Bounds from closed walks for the mass-imbalanced Hubbard model on the square bilayer at n = 1

Spin-½ electrons move on an infinite two-dimensional lattice with sites A and B in each cell. Each cell's bonds, with the far end's cell offset in brackets, are of two types:
  α: A–A(1,0), B–B(1,0), A–A(0,1), B–B(0,1), with t↑ = 1, t↓ = 0.6
  β (between the layers): A–B, with t↑ = 2, t↓ = 1.2
Each site has five bonds.

  H = Σ_bonds [−t↑ T↑_ij − t↓ T↓_ij] + Σ_sites U d_i,

with T↑_ij = c†_i↑ c_j↑ + h.c., T↓_ij = c†_i↓ c_j↓ + h.c., n_i = n_i↑ + n_i↓ and d_i = n_i↑ n_i↓. Here U = 8. There is n = 1 electron per site, with any magnetization, and e is the ground-state energy per site. What do closed walks prove about e and ⟨d⟩?

Bounds are rounded outwards (lower ones down, upper ones up). Gaps come from the printed bounds, as does the percentage after “at least”, which is rounded down.

The Langer–Mattis bound. The lattice is bipartite, so averaging over particle–hole conjugation makes every ⟨n_iσ⟩ = ½. Then b_iσ = (2n_i,−σ − 1)c_iσ has {b, b†} = 1 and ⟨{c, b†}⟩ = 0, so c and b obey Pauli's principle as two orbitals would. Since d = (c†b + b†c)/4 + n_σ/2, H is quadratic in them apart from U/4 per site, and a level ε of the spin-up hopping matrix gives the block [[ε, 1.25], [1.25, 0]] for spin up and 0.6 times that for spin down, with U shared in the ratio of the hoppings. Filling the negative levels gives
  e ≥ 2 − avg √(0.64ε² + 4),
where avg is the mean over that matrix's spectrum. The Fermi sea of the mean hopping in a staggered magnetic field ±Δ has ⟨d_i⟩ = ¼ − m_i², m_i being its staggered shift of ⟨n_i↑⟩. With |U|m² ≥ 2Δm − Δ²/|U|,
  e ≤ 2 + Δ²/8 − avg √(0.64ε² + Δ²).

At wave vector k the levels solve ε² + (4 cos k₁ + 4 cos k₂)ε + 2 cos 2k₁ + 4 cos(k₁ + k₂) + 4 cos(k₁ − k₂) + 2 cos 2k₂ = 0. Let w count the walks of j steps to each site, weighted by the product of their t. Then Σw², averaged over the start, is M_2j = avg ε^2j.
  From A (and likewise B), by j:
    1: 2 on B; 1 on A(−1,0), A(0,−1), A(0,1), A(1,0). Σw² = 8.
    2: 8 on A; 4 on B(−1,0), B(0,−1), B(0,1), B(1,0); 2 on A(−1,−1), A(−1,1), A(1,−1), A(1,1); 1 on A(−2,0), A(0,−2), A(0,2), A(2,0). Σw² = 148.
    3: 32 on B; 21 on 4 sites; 12 on 4 sites; 6 on 4 sites; 3 on 8 sites; 1 on 4 sites. Σw² = 3584.
    4: 148 on A; 104 on 4 sites; 72 on 4 sites; 40 on 4 sites; 24 on 8 sites; 8 on 4 sites; 6 on 4 sites; 4 on 8 sites; 1 on 4 sites. Σw² = 97444.
    5: 712 on B; 540 on 4 sites; 400 on 4 sites; 240 on 4 sites; 170 on 8 sites; 65 on 4 sites; 60 on 4 sites; 40 on 8 sites; 10 on 12 sites; 5 on 8 sites; 1 on 4 sites. Σw² = 2820448.
    6: 3584 on A; 2832 on 4 sites; 2220 on 4 sites; 1425 on 4 sites; 1080 on 8 sites; 480 on 4 sites; 460 on 4 sites; 330 on 8 sites; 120 on 8 sites; 96 on 4 sites; 60 on 8 sites; 20 on 4 sites; 15 on 8 sites; 12 on 4 sites; 6 on 8 sites; 1 on 4 sites. Σw² = 84917584.
So M_2 = 8, M_4 = 148, M_6 = 3584, M_8 = 97444, M_10 = 2820448 and M_12 = 84917584.

In x = ε², the square root has negative even derivatives and positive odd ones. So Gauss's quadrature overestimates its mean, and Radau's, with an extra node at x = 0, underestimates it.
  One Gauss node, at M_2: e ≥ 2 − √(0.64 × 8 + 4) ≥ −1.0200.
  One Radau node, at M_4/M_2 = 18.5 with weight M_2²/M_4 = 16/37, and Δ = 3.5: 2 + 1.53125 − (21/37) × 3.5 − (16/37)√(0.64 × 18.5 + 12.25) gives e ≤ −0.5776.
More nodes are zeros of the orthogonal polynomials P_(j+1) = εP_j − a_j P_(j−1), with a_j = 8, 10.5, 141/14, 2710/329, ≈9.8441, ≈8.7622. Numbers marked ≈ are rounded from exact fractions, which the later steps use. An equation with ≈ has rounded coefficients, and the nodes solve the exact one. Each sum is of weight × square root, and its bound is certified from unrounded values.
  Gauss, to M_6: 7x² − 200x + 564 = 0 at 3.17220 and 25.39923; 0.78280 × 2.45565 + 0.21720 × 4.50061 ≈ 2.89982, so e ≥ −0.8999.
  Radau, to M_8, Δ = 3.5: 47x² − 1730x + 10949 = 0 at 8.12033 and 28.68818; 0.37127 × 3.50000 + 0.48800 × 4.17696 + 0.14073 × 5.53267 ≈ 4.11641, so e ≤ −0.5851.
  Gauss, to M_10: x³ − 46.653x² + 514.22x − 793.15 ≈ 0 at 1.83634, 14.02925 and 30.78697; 0.62718 × 2.27492 + 0.27628 × 3.60260 + 0.09654 × 4.86864 ≈ 2.89213, so e ≥ −0.8922.
  Radau, to M_12, Δ = 3.5: x³ − 55.415x² + 836.74x − 2834.4 ≈ 0 at 4.757899, 18.560161 and 32.096748; 0.267375 × 3.500000 + 0.474866 × 3.910889 + 0.187093 × 4.912077 + 0.070666 × 5.726423 ≈ 4.116639, so e ≤ −0.5853.
Walks of 16 steps give −0.8913 ≤ e ≤ −0.5853, and of 24 or 32 steps give −0.8912 ≤ e ≤ −0.5853, in <0.1 s. By Radau's rule the lower formula is at most −0.8911.

Anderson's bound instead spreads one cell of H − μN over equivalent terms of an operator h on the sites A01 A10 A11 B11 A12 A21, numbered from 1, and takes its lowest level over all particle numbers. Sites are named by position, so B10 is site B of cell (1,0). The best weights, at μ = 4, round to
  h = −2.4(T↓_13 + T↓_23 + T↓_35 + T↓_36)/4 − 1.2 T↓_34 − 4(T↑_13 + T↑_23 + T↑_35 + T↑_36)/4 − 2 T↑_34 + 14.04 d_3 + 1.96 d_4 − 7.02 n_3 − 0.98 n_4.
With 0, 1, 2, … electrons the lowest levels are about 0.00, −8.08, −9.80, −9.987, −9.987, −9.987, −9.987, −9.987, −9.987, −9.987, −9.80, −8.08, 0.00. The proved minimum gives e ≥ [−9.9870 + 4 × 2]/2 = −0.9935.
Below, U varies, and the best bounds' gap is relative to |upper bound|.
U | Langer–Mattis | cluster | upper bound | gap
2 | −1.4918 | −1.8174 | −1.3792 | 8.2%
4 | −1.2273 | −1.4727 | −0.9838 | 25%
8 | −0.8912 | −0.9935 | −0.5853 | 52%
16 | −0.5569 | −0.5366 | −0.3120 | 72%
32 | −0.3068 | −0.2525 | −0.1589 | 59%
The cluster is better at U = 16 and 32. At large U the two formulas tend to −10.24/|U| and −5.12/|U|.

At U = 8, a matrix-product state of bond dimension 120 on independent strips improves the upper bound to −0.6459, so at least 19% of the gap between the two 32-step bounds lies on the upper side. Thus −0.8912 ≤ e ≤ −0.6459. The lower bound comes from walks of 32 steps, by a separate certificate that is not shown. Since e is concave in U with slope ⟨d⟩, the chord to U = 32 gives ⟨d⟩ ≥ (−0.2525 + 0.6459)/24 ≥ 0.016, and that to U = 2 gives ⟨d⟩ ≤ (−0.6459 + 1.4918)/6 ≤ 0.141. Uncertified, the lower formula's slope is 0.063, and the best trial state has 0.057.